Contact forces on a line: energy bounds for ABCD with masses 1 : 1 : 3 : 6

Particles on a continuous line, at zero total momentum, have H = Σpᵢ²/2mᵢ − Σgᵢⱼ δ(xᵢ − xⱼ), with ħ = 1, masses m_A = 1, m_B = 1, m_C = 3 and m_D = 6, and couplings g_AB = 1, g_AC = 1, g_AD = 2, g_BC = 4, g_BD = 1 and g_CD = 0. Bound the bottom E of the spectrum of ABCD, and test its stability.

Bounds given as decimals are rounded outwards (lower ones down, upper ones up), and decimal values of ε down. Percentages come from the printed numbers.

Pairs. If the kinetic energy is shared out as Σaᵢⱼpᵢⱼ², with pᵢⱼ conjugate to xᵢ − xⱼ, each attractive pair contributes at least −g²/4a. With μ the reduced mass, the naive a = 1/(6μ) drops the pairs' overall motion, and Hall and Post's a = (mᵢ + mⱼ)/(2μΣm) does not. Their optimized version also mixes spectators' momenta into each pᵢⱼ (particles are numbered alphabetically). Percentages are gaps to the best upper bound, relative to its size.
The attractive pairs AB, AC, AD, BC and BD get a = (1/3, 2/9, 7/36, 2/9, 7/36) and E ≥ −3/4 − 9/8 − 36/7 − 18 − 9/7 = −1473/56 (139%), or a = (2/11, 8/33, 49/132, 8/33, 49/132) and E ≥ −11/8 − 33/32 − 132/49 − 33/2 − 33/49 ≥ −22.28 (103%). With p₁₂ = (p₁ − p₂)/2 − (13/54)p₃ − (1/108)p₄, p₁₃ = (p₁ − p₃)/2 − (33/94)p₂ − (15/188)p₄, p₁₄ = (p₁ − p₄)/2 − (8/39)p₂ − (31/156)p₃, p₂₃ = (p₂ − p₃)/2 − (1/6)p₁ − (13/84)p₄ and p₂₄ = (p₂ − p₄)/2 − (15/76)p₁ + (21/152)p₃, the shares can be a = (0.2465, 0.2335, 0.4219, 0.6180, 0.2050), rounded down, and E ≥ −12.15 (10%).

Orderings. Cut space into the orderings of the particles, and split each contact's g into shares y and y′ for the two orderings that meet there. In one ordering, give the particles numbers u that step up by y from left to right. Completing the squares |∂ᵢΨ + 2mᵢuᵢΨ|², with Σmu shifted to 0, absorbs those shares and leaves the energy ε = −2[Σmu² − (Σmu)²/Σm], so E ≥ min ε. One choice is y = g/2. Another is Barta's, 2mᵢuᵢ = −∂ᵢ ln ψ for ψ = exp(−Σκᵢⱼ|xᵢ − xⱼ|) with κ = μg, and then ε is ψ's local energy. Mirror images are counted together.
Here κ = 1/2 (AB), 3/4 (AC), 12/7 (AD), 3 (BC), 6/7 (BD) and 0 (CD).
ordering | ε for y = g/2 | 2mu from ψ | its ε
ABCD | −185/11 | −83/28, −47/14, 15/4, 18/7 | −12.93
ABDC | −23/11 | −83/28, −47/14, 18/7, 15/4 | −12.93
ACBD | −34 | −83/28, −9/4, 37/14, 18/7 | −9.29
ACDB | −1 | −83/28, −9/4, 6/7, 61/14 | −14.80
ADBC | −342/11 | −83/28, 6/7, −23/14, 15/4 | −8.15
ADCB | −108/11 | −83/28, 6/7, −9/4, 61/14 | −14.80
BACD | −23/11 | −61/14, −55/28, 15/4, 18/7 | −1403/98
BADC | −59/11 | −61/14, −55/28, 18/7, 15/4 | −1403/98
BCAD | −278/11 | −61/14, 9/4, −13/28, 18/7 | −11.00
BDAC | −126/11 | −61/14, −6/7, 41/28, 15/4 | −1271/98
CABD | −104/11 | −15/4, −41/28, 37/14, 18/7 | −731/98
CBAD | −542/11 | −15/4, 23/14, −13/28, 18/7 | −4.36
Halving is limited by CBAD, where u = (0, 2, 5/2, 7/2) and E ≥ −2[335/4 − (51/2)²/11] = −542/11 (348%). Barta's choice is limited by ACDB, and gives E ≥ −14.80 (35%).

Best shares. Maximizing min ε, with y + y′ ≥ g at each contact, is a convex problem, whose solution is rounded here. The last column compares its multipliers with the orderings' probabilities in the best one-term trial state, each rounded so that they add up to 1.
ordering | y | ε | probability
ABCD | −0.16, 2.11, −0.32 | −11.24 | 0.095 / 0.086
ABDC | −0.07, 1.75, 0.32 | −11.28 | 0.077 / 0.066
ACBD | 0.81, 1.89, −0.9 | −11.26 | 0.084 / 0.087
ACDB | 1.04, 0.29, 1.9 | −11.25 | 0.092 / 0.079
ADBC | 1.36, −0.75, 1.8 | −11.25 | 0.113 / 0.126
ADCB | 1.31, −0.29, 2.2 | −11.22 | 0.167 / 0.148
BACD | 1.16, 1.32, −0.29 | −11.22 | 0.067 / 0.059
BADC | 1.07, 1.1, 0.29 | −11.30 | 0.057 / 0.045
BCAD | 2.17, −0.32, 0.69 | −11.26 | 0.091 / 0.112
BDAC | 1.7, 0.9, −0.04 | −11.27 | 0.057 / 0.046
CABD | 0.19, 1.88, −0.7 | −11.20 | 0.042 / 0.051
CBAD | 1.83, −0.88, 0.64 | −11.25 | 0.058 / 0.095
So E ≥ −11.30, and with six decimals in y, E ≥ −11.25 (2.3%, 0.09 s).

Upper bounds. The state exp(−Σ c × gap between neighbours) is continuous if each rate c depends only on the two groups that the gap separates, and an ordering then has weight Π1/c, as does its mirror image.
Barta's ψ has c = 83/28 (A|BCD), 61/14 (B|ACD), 15/4 (C|ABD), 18/7 (D|ABC), 177/28 (AB|CD), 73/14 (AC|BD) and 59/28 (AD|BC), and the weighted mean of its unrounded ε gives E ≤ −10.34. Rates (2.8, 4.1, 4.8, 3.7, 6.1, 6, 3.2) give −10.88, and a sum of six such terms gives −11.00 (5.9 s).

Result. The same method bounds the fragments, whose energies are the break-up thresholds. For the whole cluster, −11.25 ≤ E ≤ −11.00. The thresholds obey E(BC) + E(AD) ≥ −7.72, E(ABC) ≥ −7.29, E(BCD) ≥ −6.99 and E(ABD) ≥ −2.94, and the rest are no lower than the last, so ABCD is stable by at least 3.2.